Extended Bose–Hubbard model on the kagome bilayer at filling 1/3

Each site of the infinite kagome bilayer (one layer directly above the other) holds any number of bosons, n = b†b. A site has 4 in-plane bonds and 1 interlayer bond.
H = −Σ_in-plane K_ij − Σ_interlayer K_ij + (2/3) Σ_in-plane n_i n_j + (2/3) Σ_interlayer n_i n_j + Σ u_i, with K_ij = b_i†b_j + h.c. and u = (5/2)n(n − 1).
Bound e, the lowest energy per site at mean density ⟨n⟩ = 1/3.

Bounds and percentage ranges are rounded outwards (lower ends down, upper ends up). Gaps and other percentages come from the printed numbers.

Anderson's bound writes H as a sum of overlapping cluster Hamiltonians h, each at least its lowest level. A chemical potential handles the density: replacing u by v = u + 5n shifts e by 5/3. Each h conserves N = Σ n, so small N can be diagonalized (levels at or near the minimum are rounded down, to certified floors). For the tail of large N, h is bounded by a sum of one-site floors, since ±K_ij ≤ n_i + n_j, and n_i n_j ≥ 0.
An in-plane bond has h = −K₁₂ + (2/3)n₁n₂ + 0.2(v₁ + v₂). On |1, 1⟩, |2, 0⟩ (symmetrized) it is [8/3, −2; −2, 3]. For N = 0…2 the lowest levels are 0, −0.0001, 0.826. For whole n the floor is 0.5n² − 0.5n ≥ 0 on each end, so h ≥ 0 for all N.
An interlayer bond has the same h as an in-plane bond.
So e ≥ −5/3 + 2 × (−0.0001) + 1/2 × (−0.0001) ≥ −1.667.

For the star of bonds around a site, let h be 0.62u + 1.77n at the centre, plus the mean of 0.3u + 1.51n − 2K + (4/3)n n_centre over its 4 in-plane neighbours, plus 0.08u + 0.38n − 0.5K + (1/3)n n_centre for its interlayer neighbour. For N = 0…5 the lowest levels are 0, −0.243, −0.2441, −0.095, 0.171, 0.54, and none is below 1.006 from there to N = 10. For whole n the floor is 1.55n² − 2.28n ≥ 0.3n − 1.03 on the centre, 0.1875n² − 0.31n ≥ 0.3n − 0.47 on each of 4 tips and 0.2n² − 0.32n ≥ 0.3n − 0.44 on one tip, so h ≥ 0.3N − 3.35, which is at least −0.05 from N = 11 on. The stars add up to H with u replaced by u + 3.66n, so e ≥ −1.22 − 0.2441 ≥ −1.465.

Trial states bound e from above. The best Gutzwiller product of one-site states that was found has probabilities P(0), P(1), … ≈ 0.693, 0.282, 0.024, 0.001, <0.001, … with |⟨b⟩| = 0.57. From its unrounded amplitudes, on-site energy 0.135, neighbours' interaction 0.185 and hopping −1.609 give e ≤ −1.289. Products of clusters of 2 sites, holding all the interlayer bonds, give −1.295. Those of 3 sites, holding 1/2 of the in-plane bonds, give −1.305.

In the table, a cluster's bonds first have equal weights within a class, each with its share of its ends. Then each u, n, K_ij and n_i n_j gets its own weight. The chemical potential is optimized for every entry. Sectors up to the listed N (lower for a row's smaller clusters) are certified one by one, on symmetric states, which hold the lowest level by Perron–Frobenius. A double star is a bond and every bond that touches it. A star's rim is the bonds among its tips. 'With all neighbours' adds every adjacent site, and all bonds among them. An asterisk means that the tail's floor is reached, so a higher N could do better. Gaps from the reweighted bounds to −1.305 are relative to T = 1.60, the size of the hopping energy in the cluster product.
clusters | sites | N ≤ | states in the largest sector | e ≥ (equal) | e ≥ (reweighted) | gap | seconds
bonds | 2, 2 | 24 | 13 | −1.667 | −1.667 | 23% | 0.2
triangles + interlayer bonds | 3, 2 | 4 | 4 | −1.667 | −1.667 | 23% | 0.06
4-rings | 4 | 5 | 14 | −1.550 | −1.550 | 15% | 0.03
stars | 6 | 10 | 327 | −1.466 | −1.465 | 10% | 0.6
stars with their rims | 6 | 10 | 560 | −1.481 | −1.465 | 10% | 0.7
double stars | 9, 10 | 16 | 88936 | −1.427* | −1.411* | 6.6% | 36
bonds with all neighbours | 9, 10 | 13 | 34784 | −1.438* | −1.419* | 7.1% | 14

For the double stars, leaving the weights of n, of u or of the bonds unoptimized gives −1.416, −1.415 or −1.421. With all weights free, also making equivalent sites agree on every P(n) up to n = 4 adds nothing visible. Thus −1.411 ≤ e ≤ −1.305, and the Gutzwiller bound is too high by 1.0% to 7.7% of T.

With the hopping scaled by s, using reweighted stars:
s | e ≥ | Gutzwiller e ≤ | its largest |⟨b⟩|
1/4 | −0.255 | −0.132 | 0.53
1/2 | −0.650 | −0.500 | 0.55
3/4 | −1.055 | −0.889 | 0.56
5/4 | −1.876 | −1.693 | 0.57
3/2 | −2.290 | −2.101 | 0.57
2 | −3.118 | −2.922 | 0.57
As e is concave in s, the true hopping energy at s = 1 is at least (−3.118 + 1.305)/1 = −1.813 and at most (−1.305 + 0.255)/0.75 = −1.4.